A Peierls distortion of the Kondo lattice model on the zigzag ladder at n = 1

Spin-½ electrons move on an infinite one-dimensional lattice with sites A and B in each cell. Each site i also has a localized spin ½, labelled i′. Each cell's bonds, with the far end's cell offset in brackets, are of two types:
  α (first neighbours): A–B, B–A(1), with t = 1
  β (second neighbours): A–A(1), B–B(1), with t = 0.3
Each site has four bonds.

  H = −Σ_bonds t T_ij + Σ_sites J_K S_i·S_i′,

with T_ij = Σ_σ (c†_iσ c_jσ + h.c.), n_i = n_i↑ + n_i↓ and S_i the spin at i. Here J_K = −4. There is n = 1 electron per site, and e is the ground-state energy per site. A static distortion multiplies t by 1 + u on A–B, and by 1 − u on B–A(1), at an elastic cost Ku² per site, with |u| ≤ 1. For which K does the minimum of Φ = e(u) + Ku² provably lie at u ≠ 0, and where?

Bounds on e, Φ and |u| are rounded outwards (lower ones down, upper ones up), and the limits on K down; a tiny safety margin can shift even round values. Gaps come from the printed numbers.

Lower bounds come from Anderson's argument. In a symmetry-averaged state equivalent terms have equal means, so one cell of H − μ Σ n_i has the same mean as any cluster operator h with the same total coefficient for each type of term. That mean is at least the lowest level of h over all particle numbers. All sites are equivalent. At u ≠ 0 only the symmetries that keep the distortion count, so some types split. The coefficients are optimized on the sites A0 B0 A1, and then on A0 B0 A1 B1 A2, there with T_ij and S_i·S_j allowed on further pairs, in 16 s a point. Sites are named by position, so B1 is site B of cell 1. Upper bounds are from matrix-product states of bond dimension up to 56. The gap between the two is given relative to the energy 0.7284 that the undistorted trial state gains over uncorrelated sites, filled at random so as to minimize just the on-site terms. At u = 0 these have energy −1.0000.

At u = 0, with sites numbered from 1 as listed, the coefficients on three sites, at μ = 0.86, round to
  h = −2(T_12 + T_23)/2 − 0.6 T_13 − 1.28(S_1·S_1′ + S_3·S_3′)/2 − 6.72 S_2·S_2′ − (n_1 + n_3)/2 − 0.72 n_2.
With 0, 1, 2, … electrons the lowest levels are about 0.00, −3.35, −5.422, −5.470, −5.41, −5.15, −3.44. The proved minimum gives e ≥ [−5.4703 + 0.86 × 2]/2 ≥ −1.8752. A separate certificate, not shown, has less rounded coefficients, and its own minimum over all particle numbers gives −1.8751.

At u = 0.5, the coefficients on three sites, at μ = 1.27, round to
  h = −1.5 T_12 − 0.5 T_23 − 0.6 T_13 − 5.56 S_1·S_1′ − 2.44 S_2·S_2′ − 1.21 n_1 − 1.17 n_2 − 0.16 n_3.
The levels are about 0.00, −3.91, −6.615, −6.614, −6.607, −6.45, −5.08. The proved minimum gives e ≥ [−6.6151 + 1.27 × 2]/2 ≥ −2.0376. A separate certificate with less rounded coefficients gives −2.0354.

The table's other lower bounds, including all those on 5 sites, come from separate certificates that are not shown. Unless stated otherwise, what follows uses the better lower bound in each row.
u | lower bound, 3 sites | lower bound, 5 sites | upper bound | gap
0 | −1.8751 | −1.7686 | −1.7284 | 5.5%
0.1 | −1.8794 | −1.7783 | – | –
0.2 | −1.8952 | −1.8072 | −1.7852 | 3.0%
0.3 | −1.9269 | −1.8518 | −1.8380 | 1.9%
0.4 | −1.9746 | −1.9081 | −1.8994 | 1.2%
0.5 | −2.0354 | −1.9734 | −1.9674 | 0.82%
0.6 | −2.1106 | −2.0454 | −2.0409 | 0.62%
0.8 | −2.2783 | −2.2043 | −2.2010 | 0.45%
1 | −2.4504 | −2.3778 | – | –

The lattice distorts if some trial state has Φ below the lower bound at u = 0:
  u = 0.2: (−1.7686 + 1.7852)/0.2² proves it for K < 0.415
  u = 0.3: (−1.7686 + 1.8380)/0.3² proves it for K < 0.771
  u = 0.4: (−1.7686 + 1.8994)/0.4² proves it for K < 0.817
  u = 0.5: (−1.7686 + 1.9674)/0.5² proves it for K < 0.795
  u = 0.6: (−1.7686 + 2.0409)/0.6² proves it for K < 0.756
  u = 0.8: (−1.7686 + 2.2010)/0.8² proves it for K < 0.675
So u ≠ 0 for every K < 0.817. The bound from three sites would reach K < 0.509. If the trial energy at u = 0 were exact, the limit would be 1.420.

A symmetry reverses u, and e is concave in u since H is linear in it. So between grid points e lies above the chords of the lower bounds. At K = 0.65 the best trial state has Φ ≤ −2.0409 + 0.65 × 0.6² ≤ −1.8069.
range of u | slope of the chord | Φ is at least | verdict
0 to 0.1 | −0.097 | −1.7723 | excluded
0.1 to 0.2 | −0.289 | −1.7812 | excluded
0.2 to 0.3 | −0.446 | −1.7933 | excluded
0.3 to 0.4 | −0.563 | −1.8041 | excluded
0.4 to 0.5 | −0.653 | −1.8109 | possible
0.5 to 0.6 | −0.72 | −1.8128 | possible
0.6 to 0.8 | −0.7945 | −1.8115 | possible
0.8 to 1 | −0.8675 | −1.7883 | excluded
Solving for the crossings, and rounding outwards, leaves 0.42 ≤ |u| ≤ 0.7.

At K = 0.45, u = 0.8 gives Φ ≤ −1.9130, which leaves 0.76 ≤ |u| ≤ 1. At K = 1, u = 0.3 gives Φ ≤ −1.7480, which leaves |u| ≤ 0.41. At K = 4, u = 0 gives Φ ≤ −1.7284, which leaves |u| ≤ 0.12.